Model of an ion on its second red and first blue sidebands with a Kerr term: lowest level of a sector

A doublet (σz = ±1, σ₊ = σ₋† = |↑⟩⟨↓|) couples to an untruncated oscillator a. In units of a's quantum,
H = a†a + 0.5σz + 0.25a†²a² + 0.3(a²σ₊ + a†²σ₋) + 0.6(a†σ₊ + aσ₋).
Enclose the lowest energy E among the states that H connects to |0,↑⟩ (no quanta).

Bounds are rounded outwards (lower ones down, upper ones up). Gaps, misses and percentage errors come from the printed numbers.

aσ₋ annihilates |0,↑⟩, and a†²σ₋ and a†σ₊ alternately generate |0,↑⟩, |2,↓⟩, |3,↑⟩, |5,↓⟩, |6,↑⟩, …. In this chain d(n) = ⟨n|H|n⟩ and β(n) = ⟨n−1|H|n⟩², counting sites from 0.
|3j,↑⟩: d(2j) = 3j + 0.5 + 0.25(3j)(3j−1) = 2.25j² + 2.25j + 0.5, β(2j) = 0.36(3j).
|3j+2,↓⟩: d(2j+1) = (3j+2) − 0.5 + 0.25(3j+2)(3j+1) = 2.25j² + 5.25j + 2, β(2j+1) = 0.09(3j+2)(3j+1).
Thus d = 0.5, 2, 5, 9.5, 14, 21.5, 27.5, 38, … and β = 0, 0.18, 1.08, 1.8, 2.16, 5.04, 3.24, 9.9, ….

For any weight q > 0, a link can lower the energy by at most qψ(n)² + (β/q)ψ(n−1)², by a completed square. So H ≥ diag R, with R(n) = d(n) − q(n) − β(n+1)/q(n+1) and q(0) = 0. The weights q(2j) = 3j and q(2j+1) = 0.625(3j+2) give
R(2j) = 2.25j² + 2.25j + 0.5 − 3j − 0.144(3j+1) = 2.25j² − 1.182j + 0.356,
R(2j+1) = 2.25j² + 5.25j + 2 − 0.625(3j+2) − 0.36 = 2.25j² + 3.375j + 0.39.
So R = 0.356, 0.39, 1.424, 6.015, 6.992, … and E ≥ R(0) = 0.356.

Now keep sites 0 to 3 exact. For the tail, q(2j) = 1.25(3j) and q(2j+1) = 1.25(3j+2) give
R(2j) = 2.25j² + 2.25j + 0.5 − 1.25(3j) − 0.072(3j+1) = 2.25j² − 1.716j + 0.428,
R(2j+1) = 2.25j² + 5.25j + 2 − 1.25(3j+2) − 0.288 = 2.25j² + 1.5j − 0.788.
Beyond site 3, R(n) ≥ R(4) = 5.996 ≥ x = 0.37, so there the pivots of H − x, eliminated inwards by p(n) = d(n) − x − β(n+1)/p(n+1), are at least q(n). From q(4) = 7.5, rounding down:
p(3): 9.13 − 2.16/7.5 → 8.842
p(2): 4.63 − 1.8/8.842 → 4.4264
p(1): 1.63 − 1.08/4.4264 → 1.386
p(0): 0.13 − 0.18/1.386 → 0.0001
All are positive, so E ≥ 0.37. The state ψ = (100, −31, 7, −1) has Σψ² = 11011 and Σdψ² = 5000 + 1922 + 245 + 9.5 = 7176.5, and the links subtract 2(3100√0.18 + 217√1.08 + 7√1.8) ≥ 3100.2, so ⟨H⟩ ≤ (7176.5 − 3100.2)/11011 ≤ 0.3703.

The coupling lowers the level by S = d(0) − E ≈ 0.130. Each row is a separate certificate, whose pivots keep more digits than the worked ones.
last site kept | lower (pivots) | upper (chain cut there) | gap/S | time
1 | 0.366 | 0.389 | 0.18 | 3 ms
2 | 0.3697 | 0.3711 | 0.011 | 3 ms
3 | 0.370119 | 0.370150 | 2.4e-4 | 4 ms
4 | 0.37013226 | 0.37013291 | 5.0e-6 | 3 ms
5 | 0.3701326011 | 0.3701326053 | 3.2e-8 | 4 ms

The bound 0.356 misses by 11% of S, of which 60% is ⟨R⟩ − R(0) and 40% the dropped squares. Uncertified, ⟨a†a⟩ ≈ 0.185 and ⟨σz⟩ ≈ 0.829.

Second-order perturbation theory about site 0 gives 0.5 − 0.18/1.5 ≈ 0.3800, which is too high by 7.6% of S. Fourth order adds (0.18/1.5²)(0.18/1.5 − 1.08/4.5) ≈ −0.0096, and the sum, 0.3704, is too high by 0.21% of S.

With the couplings scaled by λ, new round weights, and the miss and S taken from each row's upper bound:
λ | bound from the least R | E | its miss/S
0.25 | 0.49100 | [0.49246, 0.49247] | 20%
0.5 | 0.46400 | [0.46939, 0.46940] | 18%
1.5 | 0.0950 | [0.1796, 0.1797] | 26%
2 | −0.600 | [−0.134, −0.133] | 74%
3 | −2.40 | [−1.18, −1.17] | 74%